Bottom of the lowest band, from local energies, in a rectangular lattice with plane group p2mm

A particle in the infinite continuum has H = −∇² + V, where

V = −0.3 C₁ − 0.3 C₂ + 0.3 C₃
C₁ = cos x
C₂ = cos y
C₃ = cos x cos y

The coordinates are the phases bᵢ·r of the cell's reciprocal basis, so ∇² = ∂x² + 2∂y², with energies in units of ħ²b₁²/2m. Reciprocal vectors G = (h, j) have integer entries, and |G|² = h² + 2j². Bound the least energy E₀, which is measured from V's mean.

Bounds are rounded outwards (lower ones down, upper ones up). Percentages come from the printed numbers.

Term by term V ≥ −(0.3×1 + 0.3×1 + 0.3×1) = −0.9, and subdividing the cell proves V ≥ v = −0.301. To improve on E₀ ≥ −0.301, write H = (∇ + ∇S)†·(∇ + ∇S) + ε, with S real and periodic. Here ε = V + ∇²S − |∇S|² is the local energy of exp(−S). The first term is nonnegative and annihilates exp(−S), so min ε ≤ E₀ ≤ max ε (Barta).

Build S from C₁, C₂ and C₃. Each symmetrized wave C below has −∇²C = tC, so its coefficient in ∇Cᵢ·∇Cⱼ is that in CᵢCⱼ times (tᵢ + tⱼ − t)/2.

wave | t | size at most
C₁ | 1 | 1
C₂ | 2 | 1
C₃ | 3 | 1
C₄ = cos 2x | 4 | 1
C₅ = cos 2x cos y | 6 | 1
C₆ = cos 2y | 8 | 1
C₇ = cos x cos 2y | 9 | 1
C₈ = cos 2x cos 2y | 12 | 1

C₁² = 1/2 + (1/2) C₄, so |∇C₁|² = 1/2 − (1/2) C₄
C₁C₂ = C₃, so ∇C₁·∇C₂ = 0
C₁C₃ = (1/2) C₂ + (1/2) C₅, so ∇C₁·∇C₃ = (1/2) C₂ − (1/2) C₅
C₂² = 1/2 + (1/2) C₆, so |∇C₂|² = 1 − C₆
C₂C₃ = (1/2) C₁ + (1/2) C₇, so ∇C₂·∇C₃ = C₁ − C₇
C₃² = 1/4 + (1/4) C₄ + (1/4) C₆ + (1/4) C₈, so |∇C₃|² = 3/4 + (1/4) C₄ − (1/4) C₆ − (3/4) C₈

For S = s₁C₁ + s₂C₂ + s₃C₃, ε has mean −0.5 s₁² − s₂² − 0.75 s₃², and its terms include C₁ times −0.3 − s₁ − 2 s₂s₃, C₂ times −0.3 − 2 s₂ − s₁s₃ and C₃ times 0.3 − 3 s₃.

The coefficients −0.3, −0.15 and 0.1 would make ∇²S cancel V. Tuned for a term-by-term estimate, S = −0.27 C₁ − 0.14 C₂ + 0.1 C₃ gives
ε = −0.06355 − 0.002 C₁ + 0.007 C₂ + 0.03395 C₄ − 0.027 C₅ + 0.0221 C₆ − 0.028 C₇ + 0.0075 C₈.
The waves add up to at most 0.12755 in size, so E₀ ≥ −0.1911.

Tuned for the true minimum, S = −0.23 C₁ − 0.12 C₂ + 0.085 C₃ gives
ε = −0.04626875 − 0.0496 C₁ − 0.04045 C₂ + 0.045 C₃ + 0.02464375 C₄ − 0.01955 C₅ + 0.01620625 C₆ − 0.0204 C₇ + 0.00541875 C₈.
At (0, 0), ε ≈ −0.0850, and subdivision proves −0.0897 ≤ ε ≤ 0.176 everywhere.

Since min ε is concave in S, it can be maximized numerically, and then proved by subdivision. The listed waves join S in order of their terms' sizes in the last ε above. The shortfall is measured from the upper end of −0.06178694 ≤ E₀ ≤ −0.06178692, which Ritz's method and a Schur complement give in 508 fully symmetric functions (the ground state is positive, so it has that symmetry).

waves in S | rounded coefficients of C₁, C₂, C₃ | E₀ ≥ | relative shortfall | time
C₁, C₂ and C₃ | −0.23, −0.12, 0.085 | −0.0887 | 44% | 50 ms
+ C₄, C₇ | −0.24, −0.13, 0.085 | −0.0760 | 23% | 39 ms
+ C₅, C₆, C₈ | −0.26, −0.13, 0.095 | −0.0655 | 6.0% | 69 ms
+ 8 more from the previous row's ε | −0.27, −0.14, 0.097 | −0.06209 | 0.49% | 0.2 s
+ 16 more from the previous row's ε | −0.27, −0.14, 0.098 | −0.0617923 | 0.0087% | 0.5 s

Add one wave to C₁, C₂ and C₃ and optimize again. C₄ with a rounded coefficient of 0.0042 gives E₀ ≥ −0.0760 (removing 47% of the shortfall), C₅ with 0.0026 gives −0.0872 (5.6%), C₆ with 0.00059 gives −0.0845 (16%), C₇ with 0.00092 gives −0.0866 (7.8%) and C₈ with −0.00056 gives −0.0839 (18%).

Second-order perturbation theory gives −0.3²×(1/2)/1 − 0.3²×(1/2)/2 − 0.3²×(1/4)/3 ≈ −0.07500, which is provably too low, by about 21% of |E₀|.